The head of the 3 ← 0 band of ⁴⁴Ca¹²⁸Te

For the ¹Σ⁺ state of ⁴⁴Ca¹²⁸Te, let ρ = r/(2.741 Å) > 0 be the scaled bond length and z = 1 − 1/ρ. At rotational quantum number J, in cm⁻¹,

H_J = 0.06859(−d²/dρ² + J(J + 1)/ρ²) + V, V = 250700z² − 349000z³ − 517000z⁴ + 2356000z⁵ + 25000000z⁶.

The constant B = 0.06859 belongs to the reduced mass 32.713 u. V was fitted to CCSD(T)/def2-TZVPP energies from 2.42 to 3.03 Å (rms error 2 cm⁻¹ about its unrounded minimum) and made to keep a single well outside that range; the rounded numbers define H_J.

Its eigenvalues are E(v, J), v = 0, 1, …. The R branch has lines R(J) = E(3, J + 1) − E(0, J). Find a J at which they stop rising and turn back, and prove it. All claims are about this model, not about experiment.

Bounds, including derived ones, are rounded outwards (lower ones down, upper ones up). Widths come from the rounded bounds, not all of which are printed.

An uncertified grid solution has rotational constants B₀ = 0.0684615 and B₃ = 0.0676946. With m = J + 1 the lines are then near 775.93 + 0.1361561m − 0.0007669m², highest at J ≈ 87.8. The centrifugal term −4Dm³, with D = 0.06859²/250700 = 1.88×10⁻⁸, moves this to 86.6, and the grid's own lines peak at J = 86. A proof needs opposite signs for

R(86) − R(85) = E(3, 87) − E(3, 86) − E(0, 86) + E(0, 85),
R(87) − R(86) = E(3, 88) − E(3, 87) − E(0, 87) + E(0, 86).

Upper bounds alone decide neither. Sharp lower bounds up to v = 3 need a rough one on v = 4. Sturm's theorem gives V ≥ 212000(z − 0.0017)² − 4 on z < 1. This Kratzer potential has the exact levels 212000·0.9983²·(1 − g/n²) − 4, with g = 212000/0.06859 = 3090829.57 and n = v + ½ + √(g + (J + ½)²). Hence E(4, 85) ≥ 1568.1 (n = 1764.653350), E(4, 86) ≥ 1579.7 (n = 1764.702209), E(4, 87) ≥ 1591.5 (n = 1764.751635) and E(4, 88) ≥ 1603.4 (n = 1764.801627).

At J = 87, the 4 functions ρ^(1887.1 + k) exp(−1875ρ), k = 0, 1, 2, 3, have Ritz values θ = 653.89741, 912.39634, 1169.14526, 1424.25487, rounded up. The residuals (H − θᵢ)φᵢ of the Ritz vectors have the Gram matrix

G ≈ [0.9183198, −6.839336, −0.1777355, 1.228960; −6.839336, 52.19625, −10.35755, −0.2473840; −0.1777355, −10.35755, 127.8631, −23.44548; 1.228960, −0.2473840, −23.44548, 245.9581].

The distances to 1591.5 are d = 937.6026, 679.1037, 422.3547, 167.2451. Lehmann's lower bounds are the eigenvalues of the matrix form of Temple's formula,

θᵢδᵢⱼ − Gᵢⱼ/√(dᵢdⱼ) ≈ [653.89643, 0.00857, 0.00028, −0.00310; 0.00857, 912.31947, 0.01934, 0.00073; 0.00028, 0.01934, 1168.84251, 0.08822; −0.00310, 0.00073, 0.08822, 1422.78422],

namely E(0, 87) ≥ 653.89643, E(1, 87) ≥ 912.31947, E(2, 87) ≥ 1168.84248 and E(3, 87) ≥ 1422.78424.

The table's first two rows take their upper bounds from ρ^1887.1 to ρ^1890.1, times exp(−1875ρ), and each later row adds one power at either end. Widths of enclosures are relative to 2B = 0.13718, the spacing of lines near the band's origin. Bounds that are not printed are kept to 7 decimals. Lehmann's times leave out optimizing the Kratzer potential and the exponents.

lower bounds | width of E(0, 87) | width of E(3, 87) | R(86) − R(85) | R(87) − R(86) | time
Kratzer | 11800% | 51400% | [−87, 87] | [−87, 87] | 200 ms
Lehmann, 4 functions | 0.71% | 1070% | [−1.5, 1.5] | [−1.5, 1.5] | 30 ms
Lehmann, 6 functions | 0.0047% | 1060% | [−1.5, 1.5] | [−1.5, 1.5] | 30 ms
Lehmann, 8 functions | 7.3×10⁻⁵% | 1.6% | [−0.0012, 0.0033] | [−0.0027, 0.0017] | 30 ms
Lehmann, 10 functions | 7.3×10⁻⁵% | 0.040% | [0.00099, 0.00111] | [−0.00061, −0.00049] | 40 ms
Lehmann, 12 functions | 7.3×10⁻⁵% | 0.00036% | [0.0010512, 0.0010524] | [−0.0005471, −0.0005460] | 50 ms

Both signs are first decided with 10 functions. The last row gives

J | E(0, J) | E(3, J + 1) | R(J)
85 | [630.3064681, 630.3064682] | [1412.2053159, 1412.2053164] | [781.8988477, 781.8988483]
86 | [642.0338791, 642.0338792] | [1423.9337787, 1423.9337792] | [781.8998995, 781.8999001]
87 | [653.8965185, 653.8965186] | [1435.7958716, 1435.7958720] | [781.8993530, 781.8993535]

So the R branch of ⁴⁴Ca¹²⁸Te turns back at J = 86, about 5.97 cm⁻¹ above the band's origin. The rigid estimate 87.8 is 2 lines too late, and the corrected one, 86.6, is 1 line too late.

Gaps and ratios use the printed bounds unless stated. Intermediate decimals and uncertified values are each rounded from full precision.